A donor with three different masses

The masses along x, y and z are 1, 5/3 and 2.5. In effective atomic units H = ½p_x² + 0.3p_y² + 0.2p_z² − 1/r. Enclose E, the second level with odd parity under x → −x, even parity under y → −y and even parity under z → −z, in the 3D continuum.

Bounds are rounded outwards (lower ones down, upper ones up). Gaps and percentages come from the printed numbers.

Lowering every inverse mass to 0.4 leaves a Coulomb level with n = 3, so E ≥ −1/(2·0.4·3²) ≥ −0.13889.

To prove E ≥ ε, show that H − ε has at most one negative eigenvalue. For a share t of the kinetic energy, write H − ε = [t(p² + λ²)/2 − 1/r] + W. The bracket is diagonal in the Sturmians, which are Coulomb functions with the common exponent λ and ⟨1/r⟩ = 1. Its entries are tλn − 1, with n = radial nodes + ℓ + 1, so only the first few are negative. W is a sum of squares ‖Xψ‖². Projecting each Xψ on a few Sturmians can only lower it, and leaves a finite matrix (Bazley–Fox).

Take t = 0.4, λ = 0.63 and ε = −0.07939, so that W = 0.3p_x² + 0.1p_y² + 0.00001. Drop the last term, which is positive. Let c₁ to c₈ be ψ's coefficients on (nℓ, abs(m)) = (2p, 1), (3p, 1), (4p, 1), (4f, 3), (4f, 1), (5p, 1), (5f, 3), (5f, 1). The bracket is nonnegative on all others, and on these it gives
  −0.496c₁² − 0.244c₂² + 0.008c₃² + 0.008c₄² + 0.008c₅² + 0.26c₆² + 0.26c₇² + 0.26c₈².
Projected on n ≤ 4, the term in p_x² adds
  0.22200(c₁ + (33/74)c₂ − (8√10/185)c₃ − (18/37)c₄ + 0.37683c₅ − (6√5/185)c₆ − (9√2/74)c₇ + (9√30/370)c₈)²
  + 0.25285(c₂ + (7√10/55)c₃ + (1/33)c₄ − (√15/165)c₅ − (4√5/55)c₆ − (3√2/11)c₇ + (3√30/55)c₈)²
  + 0.21649(c₃ + (√10/42)c₄ − (√6/42)c₅ + (√2/2)c₆ + (2√5/21)c₇ − (2√3/21)c₈)²
  + 0.10800(c₄ + (√2/4)c₇)²
  + 0.10800(c₅ + (√2/4)c₈)²
  + 0.094500(c₆)²
  + 0.094500(c₇)²
  + 0.094500(c₈)².
The term in p_y² adds
  0.024000(c₁ + (3/8)c₂ − (√10/10)c₃ + (3/2)c₄ + (√15/10)c₅ − (3√5/40)c₆ + (3√2/8)c₇ + (√30/40)c₈)²
  + 0.023625(c₂ − (√5/5)c₆ + √2 c₇ + (√30/15)c₈)².
The sum has the diagonal −0.250, 0.0800, 0.272, 0.224, 0.152, 0.476, 0.476, 0.404. Eliminating c₈ down to c₁ gives the pivots 0.404, 0.474, 0.469, 0.145, 0.207, 0.225, −0.012, 0.289. With only one negative pivot, E ≥ −0.07939.

Now every square is projected on n ≤ N + 1 and ℓ ≤ max ℓ + 1. The upper bound is Rayleigh–Ritz's on n ≤ N, with its own λ, and both are checked in interval arithmetic.
N | max ℓ | functions | λ | t | lower | upper | gap/binding | seconds, given λ
3 | 2 | 2 | 0.6 | 0.39 | −0.0792 | −0.0692 | 0.14 | 0.07
4 | 3 | 5 | 0.6 | 0.39 | −0.0767 | −0.0706 | 0.083 | 0.05
6 | 5 | 14 | 0.6 | 0.39 | −0.07430 | −0.07359 | 0.0096 | 0.06
8 | 7 | 30 | 0.8 | 0.23 | −0.073984 | −0.073862 | 0.0017 | 0.06
11 | 10 | 70 | 0.8 | 0.23 | −0.0739161 | −0.0739057 | 1.4e-4 | 0.06
15 | 11 | 154 | 1 | 0.14 | −0.07390835 | −0.07390729 | 1.4e-5 | 0.1
21 | 13 | 336 | 1.2 | 0.1 | −0.073907578 | −0.073907490 | 1.2e-6 | 0.3
29 | 16 | 672 | 1.5 | 0.065 | −0.0739075068 | −0.0739074995 | 9.9e-8 | 2
The binding energy obeys 0.0739074995 ≤ −E ≤ 0.0739075068, and relative gaps use its lower end. The earlier lower bounds fall short of the best upper one by 88% (heaviest mass) and 7.4% (the worked projection).

At N = 15 and ε = −0.07390835, W = 0.43p_x² + 0.23p_y² + 0.13p_z² + 0.00390835. Without the term in p_x², the bound is −0.24; without p_y², the bound is −0.101; without p_z², the bound is −0.095.

Keeping only the lowest angular momenta, at N = 15 and the same λ, with t searched afresh:
max ℓ | its weight in ψ at N = 29 (uncertified) | lower | upper
1 | 0.9505 | −0.089 | −0.0694
3 | 0.0461 | −0.07468 | −0.07342
5 | 0.0032 | −0.073945 | −0.073872
7 | 1.7e-4 | −0.0739100 | −0.0739053
9 | 8.0e-6 | −0.07390842 | −0.07390721

The best Ritz function's moments (uncertified) are ⟨1/r⟩ ≈ 0.148, ⟨x²⟩ ≈ 62.4, ⟨y²⟩ ≈ 18.2, ⟨z²⟩ ≈ 19.1, ⟨p_x²⟩ ≈ 0.0888, ⟨p_y²⟩ ≈ 0.0467 and ⟨p_z²⟩ ≈ 0.0775.

Other levels, bounded the same way:
sector | level | lower | upper | level − E ≥ | ≤
even in x, even in y, even in z | 1 | −0.788937 | −0.788837 | −0.715030 | −0.714929
even in x, even in y, odd in z | 1 | −0.234201 | −0.234199 | −0.160294 | −0.160291
even in x, odd in y, even in z | 1 | −0.200920 | −0.200899 | −0.127013 | −0.126991
odd in x, even in y, even in z | 1 | −0.162329 | −0.162328 | −0.088422 | −0.088420

Varying the mass along z:
mass along z | binding at least | at most
0.75 | 0.058071 | 0.058073
1.75 | 0.068733 | 0.068735
2.5 | 0.073907 | 0.073908
3.5 | 0.079524 | 0.079527